Two qubits with ZZ coupling, and two modes with anisotropic coupling

With Pauli matrices X, Y, Z and untruncated oscillators a and b, in units of a's quantum,
H = 0.25(Z₁ + Z₂) − 0.5Z₁Z₂ + a†a + 1.5b†b + [(0.6(X₁ + X₂) + 0.3i(Y₁ + Y₂))a† + h.c.] + [(0.6X₁ − 0.3iY₁)b† + h.c.].
Bound the ground energy E from below, by sums of squares and by constraints on the ground state's moments.

Bounds are rounded outwards (lower ones down, upper ones up). Gaps and percentages come from the printed numbers, unless stated otherwise.

H is real and commutes with Z₁Z₂(−1)^(a†a + b†b). A Ritz state with up to 12 quanta gives E ≤ −1.98677864, which is S ≈ 0.987 below the uncoupled level at −1.000. Dropping the squares A†A with A = 0.6(X₁ + X₂) + 0.3i(Y₁ + Y₂) + a and 1.5A†A with A = 0.4X₁ − 0.2iY₁ + b leaves −1.2 + 0.37Z₁ + 0.61Z₂ − 0.72X₁X₂ − 0.18Y₁Y₂ − 0.5Z₁Z₂, so E ≥ −2.8190, a gap of 0.84 S.

Any other squares A†A may be dropped too, if what remains acts on the qubits alone. Letting A combine a, a†, b, b† and qubit operators of the same symmetry gives −2.1641, closing 79% of that gap. Further terms in A, the best pair first, with the runners-up in brackets:
Z₁a and Z₁a†: −2.0480, 93% closed (in their place, the pair with Z₂a would reach about −2.0694 and that with Z₁b −2.1297).
X₁X₂a and X₁X₂a†: −2.0210, 96% closed (in their place, the pair with iY₁X₂a would reach about −2.0239 and that with Z₁Z₂a −2.0268).
Z₁Z₂a and Z₁Z₂a†: −2.0082, 97% closed (in their place, the pair with Z₂a would reach about −2.0089 and that with iX₁Y₂a −2.0111).
X₁X₂b and X₁X₂b†: −2.0008, 98% closed (in their place, the pair with iY₁X₂a would reach about −2.0038 and that with Z₂a −2.0041).
iX₁Y₂a and iX₁Y₂a†: −1.9949, 99% closed (in their place, the pair with Z₂a would reach about −1.9952 and that with iY₁X₂b −1.9966).

Pruned and rounded, such a certificate is H = R + Σ Qᵢⱼvᵢ†vⱼ, with Q positive semidefinite and given by its lower triangle:
v = (X₁, iY₁, X₂, iY₂, Z₁X₂, a, a†, b, Z₁a, Z₁a†),
Q = [0.332; −0.134, 0.467; 0.1, −0.162, 0.294; 0.032, 0.238, −0.105, 0.179; −0.022, 0.138, 0.083, 0.011, 0.239; 0.183, 0.155, 0.169, 0.16, 0.059, 0.459; −0.005, −0.197, 0.115, −0.14, −0.006, −0.087, 0.117; 0.6, −0.3, 0, 0, 0, 0, 0, 1.5; −0.045, 0.28, −0.003, 0.091, 0.277, 0.073, −0.077, 0, 0.371; 0.007, 0.142, −0.05, 0.091, 0.039, 0.077, −0.073, 0, 0.087, 0.053].
Expanding reproduces H's terms with oscillators, for example:
X₁a: 0.183 − 0.005 + 0.28 + 0.142 = 0.6
iY₁a: 0.045 + 0.007 − 0.155 − 0.197 = −0.3
X₂a: 0.169 + 0.115 + 0.277 + 0.039 = 0.6
iY₂a: −0.16 − 0.14 = −0.3
X₁b: 0.6
iY₁b: 0.3
a†a: 0.459 + 0.117 + 0.371 + 0.053 = 1
b†b: 1.5
Z₁X₂a: −0.003 − 0.05 + 0.059 − 0.006 = 0
iZ₁Y₂a: −0.091 + 0.091 = 0
What remains is R = −1.681 − 0.038Z₁ + 0.04Z₂ − 0.476(X₁X₂ + Y₁Y₂) − 0.478Z₁Z₂, whose lowest eigenvalue gives E ≥ −2.161. This short version closes 79% of the first gap.

Allowing every A that is linear in the oscillators is the same as minimizing ⟨H⟩ over moments of degree 2 with all ⟨A†A⟩ ≥ 0, and gives −1.9897. An eigenstate also has ⟨[H, O]⟩ = 0, which that optimum violates. Of the most violated cases, these four gain most, with shares from unrounded bounds:
[H, X₂a] = −0.6 + 0.3Z₂ − 0.6X₁X₂ − 0.3iY₁X₂ − X₂a + 0.5iY₂a − iZ₁Y₂a − 0.6(Z₂a² − Z₂a†a) has the mean 0.025. Imposed alone, it closes 10% of what is left.
[H, Z₁X₂a] = −0.6Z₁ − 0.3(X₁X₂ − Z₁Z₂) − 0.6iY₁X₂ − iY₂a − Z₁X₂a + 0.5iZ₁Y₂a + 0.6(X₁X₂a² − X₁X₂a†a − Z₁Z₂a² + Z₁Z₂a†a − X₁X₂ab + X₁X₂b†a) − 1.2i(Y₁X₂a² + Y₁X₂a†a + Y₁X₂ab + Y₁X₂b†a) has the mean 0.032. Imposed alone, it closes 6.3% of what is left.
[H, iY₂a] = 0.3 − 0.6Z₂ − 0.6iX₁Y₂ + 0.3Y₁Y₂ + 0.5X₂a − iY₂a − Z₁X₂a − 1.2(Z₂a² + Z₂a†a) has the mean 0.025. Imposed alone, it closes 1.3% of what is left.
[H, X₁Z₂a] = −0.6Z₂ − 0.3(X₁X₂ − Z₁Z₂) − 0.6iX₁Y₂ − iY₁a − X₁Z₂a + 0.5iY₁Z₂a + 0.6(X₁X₂a² − X₁X₂a†a − Z₁Z₂a² + Z₁Z₂a†a + Z₁Z₂ab − Z₁Z₂b†a) − 1.2i(X₁Y₂a² + X₁Y₂a†a) has the mean −0.010. Imposed alone, it closes under 1% of what is left.
A ground state has ⟨O†[H, O]⟩ ≥ 0 as well, since O cannot lower its energy. The cases that limit the fourth moments are
O = a²: ⟨1.2(X₁a†²a + X₂a†²a) + 0.6i(Y₁a†²a + Y₂a†²a) + 2a†²a²⟩ ≤ 0.
O = ab: ⟨0.6(X₁a†b†a + X₁a†b†b + X₂a†b†b) − 0.3i(Y₁a†b†a − Y₁a†b†b − Y₂a†b†b) + 2.5a†b†ab⟩ ≤ 0.
O = b²: ⟨1.2X₁b†²b − 0.6iY₁b†²b + 3b†²b²⟩ ≤ 0.

In the table O runs over the products whose commutator fits the degree, and ⟨Oᵢ†[H, Oⱼ]⟩ is a positive matrix.
constraints | moments | lower bound | gap/S | time
degree 2: squares | 65 | −1.9897 | 0.0030 | 20 ms
and [H, O] | 65 | −1.9879 | 0.0011 | 30 ms
and O†[H, O] | 65 | −1.9879 | 0.0011 | 40 ms
degree 4: squares alone | 291 | −1.9897 | 0.0030 | 0.3 s
and O†[H, O] for O = a², ab, b² | 291 | −1.98699 | 2.1e-4 | 0.3 s
and [H, O] | 291 | −1.986843 | 6.5e-5 | 0.3 s
and O†[H, O] | 291 | −1.98677867 | 3.0e-8 | 1 s
Squares of degree 4 alone gain nothing, as their quartic terms cannot cancel. The solver's residuals are bounded with the ground state's ‖aᵏψ‖ ≤ 1.8ᵏ and ‖bᵏψ‖ ≤ 0.6ᵏ, which follow from taking those powers for O. Maximizing ⟨H⟩ under the last row's constraints gives E ≤ −1.98617 with no trial state.

With ⟨H⟩ held below the Ritz bound, the sixth row encloses these moments of the equal mixture of ground states:
moment | first row's optimum (uncertified) | proved
⟨Z₁⟩ | −0.402 | [−0.400, −0.397]
⟨Z₂⟩ | −0.457 | [−0.4588, −0.4578]
⟨Z₁Z₂⟩ | 0.346 | [0.346, 0.348]
⟨X₁a⟩ | −0.865 | [−0.870, −0.867]
⟨iY₁a⟩ | 0.206 | [0.1974, 0.1983]
⟨X₂a⟩ | −0.853 | [−0.851, −0.848]
⟨iY₂a⟩ | 0.208 | [0.2062, 0.2068]
⟨X₁b⟩ | −0.278 | [−0.2795, −0.2788]
⟨iY₁b⟩ | 2e-4 | [−0.0008, −0.0004]